Thermal correlation of the spin-½ XY model on the Lieb lattice with two types of bond at T = 4

The infinite Lieb lattice has sites A, B and C in each cell (x,y). With a bare letter meaning cell 0, the bonds of type 1 are the translates of A–B, A–B(−1,0) and A–C; those of type 2 are the translates of A–C(0,−1). Each site has Pauli matrices X, Y, Z, and H is the sum of −XᵢXⱼ − YᵢYⱼ over bonds of type 1 and (1/2) XᵢXⱼ + (1/2) YᵢYⱼ over bonds of type 2. Bound ⟨X₁X₂⟩, where spin 1 is on A and spin 2 is on B, in any equilibrium state at temperature T = 4 that has all of H's symmetries.

Bounds are rounded outwards (lower ones down, upper ones up), unless marked "about". Gaps come from the printed numbers.

In equilibrium no local operator a can lower the free energy, which gives the energy–entropy balance ⟨a†[H,a]⟩/T ≥ ⟨a†a⟩ ln(⟨a†a⟩/⟨aa†⟩). The right side is convex, and so at least its tangent (1 + t)⟨a†a⟩ − c⟨aa†⟩ whenever c ≥ eᵗ.

Number the nearby sites 3 = B(−1,0), 4 = C, 5 = C(0,−1), 6 = A(1,0). Then [H, X₁] = 2iZ₁Y₂ + 2iZ₁Y₃ + 2iZ₁Y₄ − iZ₁Y₅ and [H, Z₁] = 2iY₁X₂ − 2iX₁Y₂ + 2iY₁X₃ − 2iX₁Y₃ + 2iY₁X₄ − 2iX₁Y₄ − iY₁X₅ + iX₁Y₅, and so on. Symmetry, with complex conjugation, reduces the averages needed below to m₁ = ⟨X₁X₂⟩, m₂ = ⟨Z₁Z₂⟩, m₃ = ⟨X₁X₆⟩, m₄ = ⟨X₁X₄⟩, m₅ = ⟨X₁X₅⟩, m₆ = ⟨X₂X₃⟩, m₇ = ⟨X₂X₄⟩ and m₈ = ⟨X₂X₅⟩. Each inequality is scaled to whole numbers.

For a lower bound:
a = Z₂ has ⟨a†a⟩ = 1, ⟨aa†⟩ = 1 and ⟨a†[H,a]⟩ = 8m₁, and with t = 0, c = 1 gives m₁ ≥ 0.
So m₁ ≥ 0.

For an upper bound:
a = X₂ + X₁ + iY₁Z₂ + iZ₁Y₂ has ⟨a†a⟩ = 4 + 8m₁ − 4m₂, ⟨aa†⟩ = 4 + 4m₂ and ⟨a†[H,a]⟩ = 8 + 32m₁ − 8m₂ + 8m₃ + 8m₄ − 4m₅ + 8m₆ + 8m₇ − 4m₈, and with t = 3/2, c = 9/2 gives 10 − 12m₁ + 26m₂ + 2m₃ + 2m₄ − m₅ + 2m₆ + 2m₇ − m₈ ≥ 0.
a = Z₂ + iX₁Y₂ − iY₁X₂ − Z₁ has ⟨a†a⟩ = 4 + 8m₁ − 4m₂, ⟨aa†⟩ = 4 − 8m₁ − 4m₂ and ⟨a†[H,a]⟩ = 16 + 48m₁ − 16m₂ + 8m₃ + 8m₄ − 4m₅ + 8m₆ + 8m₇ − 4m₈, and with t = 2, c = 15/2 gives 22 − 72m₁ − 22m₂ + 2m₃ + 2m₄ − m₅ + 2m₆ + 2m₇ − m₈ ≥ 0.
Added with weights 4, 5, these make 150 − 408m₁ − 6m₂ + 18m₃ + 18m₄ − 9m₅ + 18m₆ + 18m₇ − 9m₈ ≥ 0. As no m exceeds 1 in size, m₁ ≤ 41/68, about 0.603.

Imposing this for every a on k connected sites, at 12 equally spaced t up to ±1.375, with stationarity and positive density matrices on k + 1 sites, is a semidefinite program. Gaps are relative to a 14-site cluster's uncertified 0.23.
k | shapes of k sites | unknown averages | m₁ ≥ | m₁ ≤ | gap | time
1 | 3 | 6 | −0.004 | 1.000 | 437% | 0.2 s
2 | 3 | 18 | 0.076 | 0.449 | 162% | 0.3 s
3 | 6 | 136 | 0.144 | 0.341 | 86% | 4 s

At k = 3, the range is [−0.707, 0.707] without the balance inequalities, [0.131, 0.699] with only the negative t, [0.120, 0.341] with only the positive t, and [0.139, 0.350] with four t up to ±1.125. Leaving out stationarity changes neither end by as much as 0.001. At other temperatures, with the t spaced to suit, it is [0.056, 0.069] at T = 16, [0.100, 0.150] at T = 8, [0.148, 0.605] at T = 2 and [0.126, 0.697] at T = 1.